Spectral gap of a quantum graph with seven vertices and 14 wires

The wires are AF, EG, FG of length 1; AC, AD, BF, CG, DE of length 2; CD of length 3; AB, BC, BG, CF, EF of length 4. The Hamiltonian is −d²/dx², with ψ continuous and outgoing slopes that add up to zero at each vertex, so λ₁ = 0. Bound the gap λ₂. Does deleting a wire raise it or lower it?

Bounds are rounded outwards (lower ones down, upper ones up). Percentages and ratios come from the printed bounds.

No single cut disconnects the graph, so rearrangement compares it with a ring of the same length 36: λ₂ ≥ π²/324 ≥ 0.0304.

From above, take ψ linear on each wire, with A = −1, B = 9, C = −2, D = −7, E = −5, F = 0, G = −1.

wire | ℓ | ∫ψ′² | ∫ψ | ∫ψ²
AB | 4 | 25 | 16 | 292/3
AC | 2 | 1/2 | −3 | 14/3
AD | 2 | 18 | −8 | 38
AF | 1 | 1 | −1/2 | 1/3
BC | 4 | 121/4 | 14 | 268/3
BF | 2 | 81/2 | 9 | 54
BG | 4 | 25 | 16 | 292/3
CD | 3 | 25/3 | −27/2 | 67
CF | 4 | 1 | −4 | 16/3
CG | 2 | 1/2 | −3 | 14/3
DE | 2 | 2 | −12 | 218/3
EF | 4 | 25/4 | −10 | 100/3
EG | 1 | 16 | −3 | 31/3
FG | 1 | 1 | −1/2 | 1/3
all | 36 | 526/3 | −5/2 | 1724/3

With its mean removed, λ₂ ≤ (526/3)/(1724/3 − (−5/2)²/36) = 25248/82727 ≤ 0.3052.

On all such functions, ∫ψ′² − 0.3∫ψ² has the diagonal (1.35, −0.15, 0.3333, 0.6333, 1.05, 1.8, 1.95) and the off-diagonals −1.05 for ℓ = 1, −0.6 for ℓ = 2, −0.4833 for ℓ = 3 and −0.45 for ℓ = 4. Of its pivots 1.35, −0.300, 1.48, 0.432, 0.217, 2.65, 0.939, one is negative, so these functions' gap exceeds 0.3. The rest of a general ψ vanishes at the vertices, adds its energy without a cross term, and costs at least π²/16. By Cauchy–Schwarz, 1/λ₂ ≤ 1/0.3 + 16/π², so λ₂ ≥ 0.2018. Dividing the wires into equal elements, the same two arguments give:

length | nodes | lower | upper | width/upper | time
1 | 29 | 0.2413 | 0.2474 | 2.5% | 2 ms
1/2 | 65 | 0.2421 | 0.2437 | 0.66% | 5 ms
1/4 | 137 | 0.24239 | 0.24277 | 0.16% | 20 ms
1/8 | 281 | 0.242441 | 0.242536 | 0.039% | 70 ms

On a wire of length ℓ, a solution of energy k² is fixed by its end values, which allows an exact count. The number of levels below k² is Σ⌊kℓ/π⌋ plus the number of negative Gaussian pivots of the vertex matrix with diagonal Σ cot kℓ and off-diagonals −1/sin kℓ.

Here every kℓ is below π, so only the pivots count.

k | pivots, A to G | count
0.4924 | 2.77, −1.03, 2.42, 0.845, 0.401, 4.54, 0.00052 | 1
0.49241 | 2.77, −1.03, 2.42, 0.844, 0.400, 4.54, −0.0068 | 2

The count alone gives 0.2424577 ≤ λ₂ ≤ 0.2424677, and its lower bound is 8.0 times the first one.

Deleting a wire removes both a connection and some length. The same count is repeated for each wire.

deleted | trial ψ at its vertices | new λ₂ ≥ | new λ₂ ≤ | change of midpoint
BC | 9, −2 | 0.22696 | 0.22698 | −6.4%
AB | −1, 9 | 0.24130 | 0.24131 | −0.48%
BG | 9, −1 | 0.23333 | 0.23334 | −3.8%
BF | 9, 0 | 0.18201 | 0.18202 | −25%
AD | −1, −7 | 0.21026 | 0.21027 | −13%
CD | −2, −7 | 0.23886 | 0.23888 | −1.5%
EF | −5, 0 | 0.25064 | 0.25065 | +3.4%
EG | −5, −1 | 0.17457 | 0.17458 | −28%
CF | −2, 0 | 0.24429 | 0.24431 | +0.76%
DE | −7, −5 | 0.22708 | 0.22709 | −6.3%
AC | −1, −2 | 0.24205 | 0.24206 | −0.17%
AF | −1, 0 | 0.22318 | 0.22319 | −8.0%
CG | −2, −1 | 0.23990 | 0.23991 | −1.1%
FG | 0, −1 | 0.23887 | 0.23888 | −1.5%

Among these, the largest rise is 3.4%, for EF, and the largest fall is 28%, for EG.